Laser alignment of ketene at 200 GW/cm²

Treat ketene (SMILES C=C=O) as a rigid rotor with polarizabilities 6.2, 3.21 and 3.14 Å³ along its principal axes of inertia a, b and c (B3LYP/def2-SVPD), in a linearly polarized, nonresonant laser. With no angular momentum about the polarization, a state is a function of the polarization's direction n = (x, y, z) in that frame. In GHz, with L = −i n×∇ on the unit sphere, rounded rotational constants, a coupling of 0.3163 per Å³·GW/cm² and an isotropic shift dropped,

H = 279 L_x² + 10.22 L_y² + 9.857 L_z² − 194x² − 4y².

Ignoring nuclear spin, bound the ground level E, the distance δ to the lowest level that is odd under n → −n, and the alignment ⟨x²⟩. All claims are about this model, not about experiment.

Bounds, including derived ones, are rounded outwards (lower ones down, upper ones up). Percentages come from the printed numbers.

Write X = x², Y = y² and Z = z², so that X + Y + Z = 1. Since ‖(iL_x − w·yz)ψ‖² ≥ 0, L_x² ≥ w(Z − Y) − w²YZ for any real w, and cyclically for the other axes. The choices w = (0, 3.76, −3.78) give

279 L_x² ≥ 0,
10.22 L_y² ≥ 38.4272(X − Z) − 144.486272ZX,
9.857 L_z² ≥ −37.25946(Y − X) − 140.8407588XY,

so H ≥ U ≈ −118.313X − 41.259Y − 38.427Z − 144.486ZX − 140.841XY. A quadratic on a triangle is lowest at a corner, or at a stationary point of an edge or of the inside. The corners give −118.313, −41.259 and −38.427, and the stationary points −125.534 at (0.776, 0, 0.224) and −125.536 at (0.774, 0.226, 0). Hence E ≥ −125.54, where the potential alone gives −194.

The table shows what each square is worth, with the other w's optimized again. If the w's add to zero, U is the local energy of the exponential of a quadratic form, as in Barta's method. Slack is the distance to the best upper bound below, −117.3843642, relative to the zero-point energy 76.6.

choice | bound | slack
all three free | −125.54 | 11%
sum zero: (0.002, 3.8, −3.802) | −125.56 | 11%
without 279 L_x² | −125.54 | 11%
without 10.22 L_y² | −144.0 | 35%
without 9.857 L_z² | −143.1 | 34%

Here the third free parameter gains almost nothing over Barta's form.

From above, |x|³ has ⟨x²⟩ = 7/9 and energy 20.077·9/5 − 194·7/9 − 4/9, so E ≤ −115.19, too high by 2.9% of the zero-point energy. To converge, keep the spherical harmonics of one parity up to degree J (Ritz's upper bound), and among the rest replace the potential by −194. That lowers H and leaves only degree J + 2 coupled, while higher degrees lie above 9.857(J + 4)(J + 5) − 194.

J (even, odd) | E | odd level | δ | time
0, 1 | [−167, −66] | [−137, −97] | [−71, 70] | 9 ms
2, 3 | [−120.9, −112.6] | [−117.1, −115.7] | [−4.5, 5.2] | 10 ms
4, 5 | [−117.42, −117.26] | [−116.650, −116.635] | [0.61, 0.79] | 20 ms
6, 7 | [−117.3845, −117.3834] | [−116.647460, −116.647398] | [0.7359, 0.7372] | 20 ms
8, 9 | [−117.3843670, −117.3843642] | [−116.64745300, −116.64745286] | [0.736911, 0.736915] | 30 ms

This passes the three squares at J = 2. Without the laser δ would be 20.077, so it is now 0.037 of that. E is concave in the coefficient 194 of −x², with slope −⟨x²⟩. It is at least −115.8612 at 192 and −118.9106 at 196, and at most −117.3843 midway. So (−115.8612 + 117.3843)/2 ≤ ⟨x²⟩ ≤ (−117.3843 + 118.9106)/2, and the a axis of ketene has 0.7615 ≤ ⟨x²⟩ ≤ 0.7632. The last Ritz state has means (0.762, 0.119, 0.119) for (X, Y, Z), uncertified.

Gaps and ratios use the printed bounds unless stated. Intermediate decimals and uncertified values are each rounded from full precision.